Lower bounds from smaller clusters, for a biexciton with hole masses 5 and 1 and electron mass 5

Four point charges move in continuous three-dimensional space, with H = Σ pᵢ²/2mᵢ + Σᵢ<ⱼ qᵢqⱼ/rᵢⱼ and ħ = 1. Particles 1 to 4 have charges +1, −1, −1, +1 and masses 5, 5, 5, 1. E is the bottom of the spectrum, at zero total momentum, with identical particles symmetric in space. Labels such as 12 name groups of particles. Bound E by splitting H.

Bounds are rounded outwards (lower ones down, upper ones up). Gaps, and percentages of them, come from the printed numbers.

If H is split into pieces, E is at least the sum of their ground energies. An attraction −g/r with kinetic energy νk²/2, where the momentum k is conjugate to the separation, has the ground energy −g²/(2ν). An isolated pair has ν = 1/mᵢ + 1/mⱼ:
attracting pairs | g | ν | energy alone
12, 13 | 1 | 0.4 | −1.25
24, 34 | 1 | 1.2 | −5/12

Drop the repulsions (14, 23) and divide each particle's kinetic energy equally among its attractions. Rounded down, the pairs get ν₁₂ = ν₁₃ = 0.2; ν₂₄ = ν₃₄ = 0.6, so E ≥ −½[2 × 1/0.2 + 2 × 1/0.6] ≥ −6.6667. Better, particle 1 gives 0.5 to 12 and 0.5 to 13; 2 gives all to 12; 3 gives all to 13; 4 gives 0.5 to 24 and 0.5 to 34. Then ν₁₂ = ν₁₃ = 0.3; ν₂₄ = ν₃₄ = 0.5, and E ≥ −½[2 × 1/0.3 + 2 × 1/0.5] ≥ −5.3334.

At zero total momentum p₁ can be eliminated, and any combination Σcₙpₙ with cⱼ − cᵢ = 1 (and c₁ = 0) is conjugate to the separation of i and j. A semidefinite program picks
k₁₂ = p₂ + 0.298p₃ + 0.524p₄, ν₁₂ = 0.353
k₁₃ = 0.298p₂ + p₃ + 0.524p₄, ν₁₃ = 0.353
k₂₄ = −0.133p₂ + 0.063p₃ + 0.867p₄, ν₂₄ = 0.668
k₃₄ = 0.063p₂ − 0.133p₃ + 0.867p₄, ν₃₄ = 0.668
To three decimals, Σνk² is 0.399p₂² + 0.399p₃² + 1.198p₄² + 0.398p₂·p₃ + 0.399p₂·p₄ + 0.399p₃·p₄, and twice the kinetic energy is 0.4p₂² + 0.4p₃² + 1.2p₄² + 0.4p₂·p₃ + 0.4p₂·p₄ + 0.4p₃·p₄. Unrounded, the latter minus the former is positive semidefinite. So E ≥ −½[2 × 1/0.353 + 2 × 1/0.668] ≥ −4.3299.

A triple can also keep part of a repulsion. Each takes a positive part of the kinetic form, which fixes its three ν (rounded here, with their shares of the isolated values; the rest of each is spent in triples that lack that pair). Its energy is at least inf (hφ)/φ for its Hamiltonian h and any φ > 0 (Barta). Here log φ is a polynomial of 255 terms in compactified distances, and Bernstein expansions verify the infimum. With optimized shares:
123: potential −0.69/r₁₂ − 0.69/r₁₃ + 0.77/r₂₃, with ν₁₂ = 0.2601 (65%), ν₁₃ = 0.2601 (65%), ν₂₃ = 0.0992 (25%). Its pair 12 alone would have −0.9152, and the triple is above −0.92544.
124 (and likewise 134): potential −0.31/r₁₂ − 0.58/r₂₄ + 0.5/r₁₄, with ν₁₂ = 0.1383 (35%), ν₂₄ = 0.4455 (37%), ν₁₄ = 0.1412 (12%). Its pair 24 alone would have −0.3776, and the triple is above −0.38015.
234: potential −0.42/r₂₄ − 0.42/r₃₄ + 0.23/r₂₃, with ν₂₄ = 0.6115 (51%), ν₃₄ = 0.6115 (51%), ν₂₃ = 0.0002 (0.050%). Its pair 24 alone would have −0.1442, and the triple is above −0.26063.
So E ≥ −0.92544 − 2 × 0.38015 − 0.26063 ≥ −1.9464.

Alternatively, keep all six forces. At each distance R of its nuclei, a hydrogen molecule's electrons lie above the clamped curve W(R), which includes 1/R and is bounded below separately. Let −ε(s) be the resulting lower bound on the nuclear motion sk²/2 + W, so that ε(0) = 1.1746. Let 2 and 3 play the molecule's electrons, with an inverse mass of at least a = 0.2, and keep only the relative motion of 1 and 4, whose inverse masses, rounded down, add up to ν = 1.2. Scaling gives s = ν/a ≥ 6, and E ≥ −ε/a = −1.0118/0.2 ≥ −5.0590. Better, give a share θ of the whole potential to this molecule, with a = 0.196, and the rest to a second, of opposite charges, in which 1 and 4 play the electrons, with inverse mass b = 0.2. What is left lets the nuclei vibrate with s = (1.2 − 2b)/a ≥ 4 and (0.4 − 2a)/b ≥ 0.04. So E ≥ −1.0118θ²/a − 1.1181(1 − θ)²/b, whose maximum, near θ = 0.520, is at least −2.6840. The value ε = 1.0118 isn't set by the well, but is all that is proved about W beyond R = 170.

From above, 200 correlated Gaussians give E ≤ −1.7314, in ball arithmetic. Relative to that energy:
pieces | E ≥ | gap | seconds
pairs, equal shares | −6.6667 | 285% | –
pairs, tuned shares | −5.3334 | 208% | –
pairs, mixed momenta | −4.3299 | 150% | 0.02
triples | −1.9464 | 12% | 73
one hydrogen molecule | −5.0590 | 192% | –
two hydrogen molecules | −2.6840 | 55% | –
Thus −1.9464 ≤ E ≤ −1.7314, from the row for triples. Triples close 92% of the gap that pairs leave.

The rest is uncertified. The triples' own trial energies add up to −1.9269, so up to about 9.1% of their gap comes from bounding them, and the rest from the splitting. With the repulsions dropped, the best triples would give about −4.22. In the Gaussian state the repulsion is 0.606 (14) and 0.831 (23), or 55% of the pairs' gap of 2.5985. Each triple's mean in that state exceeds its bound. The last column is the loss, relative to |E|, of the best splitting without that triple and its copies.
triple | mean | excess, over all copies | loss without it
123 | −0.89556 | 0.02988 | 52%
124 (×2) | −0.31786 | 0.12458 | 41%
234 | −0.20017 | 0.06046 | 9.5%

The relaxations' optimal ⟨1/r⟩, beside the Gaussian state's:
pairs | coupling | pairs' optimum | triples' optimum | Gaussians
12, 13 | −1 | 2.83 | 1.6 | 1.73
14 | +1 | dropped | 0.39 | 0.606
23 | +1 | dropped | 0.56 | 0.831
24, 34 | −1 | 1.50 | 0.76 | 0.722